Ranking four arrangements of BH₃⁶⁺ at R = 2 bohr

Two electrons (three for doublets and quartets) move in the continuum around fixed charges Z = 5, 1, 1 and 1. In atomic units Ĥ is the sum of h = −∇²/2 − ΣZ/r for each electron and the Coulomb energies among the electrons and among the centres. With R = 2, the shapes are:
(a) H(1), B, H(2) and H(3) lie on a line in that order, with spacing R (C∞v)
(b) B, H(1), H(2) and H(3) lie on a line in that order, with spacing R (C∞v)
(c) H(1), H(2) and H(3) form an equilateral triangle, at a distance R from B at its centre (D3h)
(d) B, H(1), H(2) and H(3) form a regular tetrahedron of edge R (C3v)
How are their lowest singlets, triplets, doublets and quartets ordered?

Bounds are rounded outwards (lower ones down, upper ones up). Widths come from the printed bounds.

Each shape's own Coulomb energy, and certified bounds on its lowest one-electron levels, are:

shape | centres' energy | lower bounds on the levels of h
(a) | 1/2 + 2·5/2 + 1/4 + 5/4 + 1/6 ≈ 7.167 | 1σ −13.767, 2σ −4.541, 3σ −4.394
(b) | 2·1/2 + 5/2 + 1/4 + 5/4 + 5/6 ≈ 5.833 | 1σ −13.449, 2σ −4.353, 1π −4.021
(c) | 3·5/2 + 3·1/3.464 ≈ 8.366 | 1a₁′ −14.002, 1e′ −4.681, 2a₁′ −4.645
(d) | 3·1/2 + 3·5/2 = 9 | 1a₁ −14.002, 2a₁ −5.124, 1e −4.634

The electrons' repulsion is positive, so filling those levels gives a lower bound, called bare. Bazley's bound restores part of the repulsion, by the Cauchy–Schwarz inequality 1/r₁₂ ≥ (Q r₁₂ Q)⁻¹ on a set Q of orbital pairs. Correlated Gaussians give the upper bound. If that lies below Bazley's bound ρ on the next level of the same symmetry (or a later one, if several are treated together), their residual, weighted by the inverse kinetic energy, gives a third lower bound (Temple and Lehmann). The lowest singlet has no node and so is totally symmetric, while for other spins the lower bounds are taken over every symmetry and Gaussians are tried in the likeliest. The leading configurations' weights are uncertified. Energies below include the centres' own, unrounded. Each enclosure's width is divided by the difference between the table's highest and lowest upper bounds, and braces group overlapping enclosures.

singlet | lowest found | bare | Bazley | best enclosure | width
(a) | ¹Σ⁺ (1σ)² 98% | −20.368 | −17.591 | [−17.3644799, −17.3644685] | 0.00057%
(b) | ¹Σ⁺ (1σ)² 98% | −21.065 | −18.283 | [−18.03216873, −18.03216178] | 0.00035%
(c) | ¹A₁′ (1a₁′)² 98% | −19.638 | −16.892 | [−16.6650529, −16.6650233] | 0.0015%
(d) | ¹A₁ (1a₁)² 99% | −19.004 | −16.338 | [−16.03477408, −16.03476531] | 0.00044%

So (b) < (a) < (c) < (d), with (b) the lowest of these by at least 0.66768188. Of 6 comparisons with the upper bounds, the bare bounds settle 0, Bazley's 6 and the best 6. Without the centres' energy the order is (d) < (c) < (a) < (b).

triplet | lowest found | bare | Bazley | best enclosure | width
(a) | ³Σ⁺ 1σ 2σ 76% | −11.142 | −10.204 | [−10.18342, −10.17940] | 0.22%
(b) | ³Σ⁺ 1σ 2σ 93% | −11.969 | −11.093 | [−11.053426, −11.052757] | 0.037%
(c) | ³A₁′ 1a₁′ 2a₁′ 97% | −10.317 | −9.400 | [−9.392341, −9.392201] | 0.0077%
(d) | ³A₁ 1a₁ 2a₁ 95% | −10.126 | −9.250 | [−9.24101, −9.23995] | 0.058%

So (b) < (a) < (c) < (d), with (b) the lowest of these by at least 0.869337. Of 6 comparisons with the upper bounds, the bare bounds settle 3, Bazley's 6 and the best 6. Without the centres' energy the order is (d) < (c) < (a) < (b).

doublet | lowest found | bare | Bazley | best enclosure | width
(a) | ²Σ⁺ | −24.909 | −20.411 | [−20.262, −20.170] | 7.7%
(b) | ²Σ⁺ | −25.418 | −21.036 | [−20.8177, −20.7721] | 3.8%
(c) | ²A₁′ | −24.319 | −19.828 | [−19.686, −19.579] | 9.0%

No doublet was sought for (d). For the others (b) < (a) < (c), with (b) the lowest of these by at least 0.5101. Of 3 comparisons with the upper bounds, the bare bounds settle 0, Bazley's 3 and the best 3. Without the centres' energy the order is (c) < (a) < (b).

quartet | lowest found | bare | Bazley | best enclosure | width
(a) | ⁴Σ⁺ | −15.536 | −13.202 | [−13.202, −13.1691] | 3.5%
(b) | ⁴Σ⁺ | −15.990 | −13.516 | [−13.516, −13.463] | 5.6%
(c) | ⁴E′ | −14.998 | −12.540 | [−12.540, −12.514] | 2.7%

No quartet was sought for (d). For the others (b) < (a) < (c), with (b) the lowest of these by at least 0.261. Of 3 comparisons with the upper bounds, the bare bounds settle 0, Bazley's 3 and the best 3. Without the centres' energy the order is (c) < (a) < (b).